Bottom of the lowest band, from local energies, in a body-centred cubic lattice with space group I432

A particle in the infinite continuum has H = −∇² + V, where

V = −12 C₁ − 12 C₂
C₁ = cos 2x cos y cos z + cyclic
C₂ = sin 3x sin 2y sin z − sin 3x sin y sin 2z + cyclic

Lengths are in units of a/2π and energies of (2πħ/a)²/2m, for a cube of side a. Reciprocal vectors G = (h, j, l) have integer entries with h + j + l even, and |G|² = h² + j² + l². Bound the least energy E₀, which is measured from V's mean. “+ cyclic” adds the two images, under x → y → z → x, of all the terms before it in its sum.

Bounds are rounded outwards (lower ones down, upper ones up). Percentages come from the printed numbers.

Term by term V ≥ −(12×3 + 12×6) = −108, and subdividing the cell proves V ≥ v = −43.1. To improve on E₀ ≥ −43.1, write H = (∇ + ∇S)†·(∇ + ∇S) + ε, with S real and periodic. Here ε = V + ∇²S − |∇S|² is the local energy of exp(−S). The first term is nonnegative and annihilates exp(−S), so min ε ≤ E₀ ≤ max ε (Barta).

Build S from C₁. Each symmetrized wave C below has −∇²C = tC, so its coefficient in ∇Cᵢ·∇Cⱼ is that in CᵢCⱼ times (tᵢ + tⱼ − t)/2.

wave | t | size at most
C₁ | 6 | 3
C₂ | 14 | 6
C₃ = cos(x + y) + cos(x − y) + cyclic | 2 | 6
C₄ = cos 2x + cos 2y + cos 2z | 4 | 3
C₅ = cos(2x + 2y) + cos(2x − 2y) + cyclic | 8 | 6
C₆ = cos 3x cos y + cos 3x cos z + cyclic | 10 | 6
C₇ = cos 3x cos 2y cos z + cos 3x cos y cos 2z + cyclic | 14 | 6
C₈ = cos 4x + cos 4y + cos 4z | 16 | 3
C₉ = cos(3x + 3y) + cos(3x − 3y) + cyclic | 18 | 6
C₁₀ = cos 4x cos 2y + cos 4x cos 2z + cyclic | 20 | 6
C₁₁ = cos 3x cos 3y cos 2z + cyclic | 22 | 3
C₁₂ = cos 4x cos 2y cos 2z + cyclic | 24 | 3

C₁² = 3/8 + (1/8) C₃ + (1/4) C₄ + (1/4) C₁ + (1/16) C₅ + (1/4) C₆ + (1/4) C₇ + (1/8) C₈ + (1/8) C₉ + (1/8) C₁₀ + (1/4) C₁₁ + (1/8) C₁₂, so |∇C₁|² = 9/4 + (5/8) C₃ + C₄ + (3/4) C₁ + (1/8) C₅ + (1/4) C₆ − (1/4) C₇ − (1/4) C₈ − (3/8) C₉ − (1/2) C₁₀ − (5/4) C₁₁ − (3/4) C₁₂

For S = s₁C₁, ε has mean −2.25 s₁², and its terms include C₁ times −12 − 6 s₁ − 0.75 s₁² and C₂ times −12.

The coefficient −2 would make ∇²S cancel those terms of V. Tuned for a term-by-term estimate, S = −0.33 C₁ gives
ε = −0.245025 − 10.101675 C₁ − 12 C₂ − 0.0680625 C₃ − 0.1089 C₄ − 0.0136125 C₅ − 0.027225 C₆ + 0.027225 C₇ + 0.027225 C₈ + 0.0408375 C₉ + 0.05445 C₁₀ + 0.136125 C₁₁ + 0.081675 C₁₂.
The waves add up to at most 104.76 in size, so E₀ ≥ −105.1, which is no better than v.

Tuned for the true minimum, S = −1.7 C₁ gives
ε = −6.5025 − 3.9675 C₁ − 12 C₂ − 1.80625 C₃ − 2.89 C₄ − 0.36125 C₅ − 0.7225 C₆ + 0.7225 C₇ + 0.7225 C₈ + 1.08375 C₉ + 1.445 C₁₀ + 3.6125 C₁₁ + 2.1675 C₁₂.
Subdivision proves −38.2 ≤ ε ≤ 34 everywhere.

Since min ε is concave in S, it can be maximized numerically, and then proved by subdivision. The listed waves join S in order of their terms' sizes in the last ε above. The shortfall is measured from the upper end of −19.20 ≤ E₀ ≤ −19.19, which Ritz's method and a Schur complement give in 526 fully symmetric functions (the ground state is positive, so it has that symmetry).

waves in S | rounded coefficient of C₁ | E₀ ≥ | relative shortfall | time
C₁ | −1.7 | −38.2 | 99% | 0.5 s
+ C₂, C₃ | −0.90 | −22.6 | 18% | 0.6 s
+ C₄, C₁₀, C₁₁ | −0.77 | −22.0 | 15% | 0.7 s
+ C₅, C₆, C₇, C₈, C₉, C₁₂ | −1.3 | −20.4 | 6.3% | 1.0 s

Second-order perturbation theory gives −12²×(3/8)/6 − 12²×(3/4)/14 ≈ −16.71, which is provably too high, by about 13% of |E₀|.

Scale V by λ, and compare the first row's bound and relative shortfall with those of the Schur complement on the 9 functions of least t, which lowers λV among the rest to a floor proved afresh for each λ. Barta's bounds use the unrounded coefficients.

λ | E₀ at most | floor of λV | rounded coefficient in S | Barta | Schur
0.25 | −1.446 | −10.8 | −0.87 | −8.02 (455%) | −1.500 (3.7%)
1 | −19.19 | −43.1 | −1.7 | −38.2 (99%) | −31.0 (62%)
4 | −118 | −173 | −3.3 | −166 (41%) | −180 (53%)
16 | −577 | −690 | −4.1 | −682 (18%) | −788 (37%)

Barta's bound is the higher only at λ = 4 and 16.